Spectral gap of a quantum graph with seven vertices and 15 wires

The wires are AC, BE, CD, CF, DE, DF, DG of length 1; AB, AF, BD, BG, EF of length 2; AE, AG, FG of length 4. The Hamiltonian is −d²/dx², with ψ continuous and outgoing slopes that add up to zero at each vertex, so λ₁ = 0. Bound the gap λ₂. How far does it fall when a wire is cut at its midpoint?

Bounds are rounded outwards (lower ones down, upper ones up). Percentages and ratios come from the printed bounds.

No single cut disconnects the graph, so rearrangement compares it with a ring of the same length 29: λ₂ ≥ 4π²/841 ≥ 0.0469.

From above, take ψ linear on each wire, with A = −7, B = 1, C = −3, D = 2, E = −3, F = −1, G = 12.

wire | ℓ | ∫ψ′² | ∫ψ | ∫ψ²
AB | 2 | 32 | −6 | 86/3
AC | 1 | 16 | −5 | 79/3
AE | 4 | 4 | −20 | 316/3
AF | 2 | 18 | −8 | 38
AG | 4 | 361/4 | 10 | 436/3
BD | 2 | 1/2 | 3 | 14/3
BE | 1 | 16 | −1 | 7/3
BG | 2 | 121/2 | 13 | 314/3
CD | 1 | 25 | −1/2 | 7/3
CF | 1 | 4 | −2 | 13/3
DE | 1 | 25 | −1/2 | 7/3
DF | 1 | 9 | 1/2 | 1
DG | 1 | 100 | 7 | 172/3
EF | 2 | 2 | −4 | 26/3
FG | 4 | 169/4 | 22 | 532/3
all | 29 | 889/2 | 17/2 | 2126/3

With its mean removed, λ₂ ≤ (889/2)/(2126/3 − (17/2)²/29) = 22098/35107 ≤ 0.6295.

On all such functions, ∫ψ′² − 0.6∫ψ² has the diagonal (−0.1, 1.1, 2.4, 3.3, 1.15, 1.25, −0.2) and the off-diagonals −1.1 for ℓ = 1, −0.7 for ℓ = 2 and −0.65 for ℓ = 4. Of its pivots −0.10, 6.00, 4.62, 3.21, 1.68, 1.70, 0.147, one is negative, so these functions' gap exceeds 0.6. The rest of a general ψ vanishes at the vertices, adds its energy without a cross term, and costs at least π²/16. By Cauchy–Schwarz, 1/λ₂ ≤ 1/0.6 + 16/π², so λ₂ ≥ 0.3041. Dividing the wires into equal elements, the same two arguments give:

length | nodes | lower | upper | width/upper | time
1 | 21 | 0.383 | 0.399 | 4.0% | 3 ms
1/2 | 50 | 0.3857 | 0.3896 | 1.0% | 4 ms
1/4 | 108 | 0.38622 | 0.38717 | 0.25% | 10 ms
1/8 | 224 | 0.38634 | 0.38659 | 0.065% | 40 ms

On a wire of length ℓ, a solution of energy k² is fixed by its end values, which allows an exact count. The number of levels below k² is Σ⌊kℓ/π⌋ plus the number of negative Gaussian pivots of the vertex matrix with diagonal Σ cot kℓ and off-diagonals −1/sin kℓ.

Here every kℓ is below π, so only the pivots count.

k | pivots, A to G | count
0.6216 | −0.527, 4.53, 7.17, 5.56, 3.87, 2.63, 0.00015 | 1
0.62161 | −0.527, 4.53, 7.17, 5.56, 3.87, 2.63, −0.00026 | 2

The count alone gives 0.386386 ≤ λ₂ ≤ 0.386399, and its lower bound is 8.2 times the first one.

A cut only removes a constraint, so it cannot raise λ₂. The same count is repeated for each wire.

cut | trial ψ at its vertices | new λ₂ ≥ | new λ₂ ≤ | change of midpoint
AG | −7, 12 | 0.25864 | 0.25865 | −33%
FG | −1, 12 | 0.29264 | 0.29265 | −24%
BG | 1, 12 | 0.29836 | 0.29837 | −23%
DG | 2, 12 | 0.26016 | 0.26017 | −33%
AB | −7, 1 | 0.34007 | 0.34009 | −12%
AF | −7, −1 | 0.33809 | 0.33810 | −12%
CD | −3, 2 | 0.37592 | 0.37593 | −2.7%
DE | 2, −3 | 0.33267 | 0.33268 | −14%
AC | −7, −3 | 0.33029 | 0.33030 | −15%
AE | −7, −3 | 0.31574 | 0.31575 | −18%
BE | 1, −3 | 0.34348 | 0.34350 | −11%
DF | 2, −1 | 0.38600 | 0.38602 | −0.1%
CF | −3, −1 | 0.37340 | 0.37341 | −3.4%
EF | −3, −1 | 0.35051 | 0.35052 | −9.3%
BD | 1, 2 | 0.38098 | 0.38099 | −1.4%

Among these, the largest fall is 33%, for AG.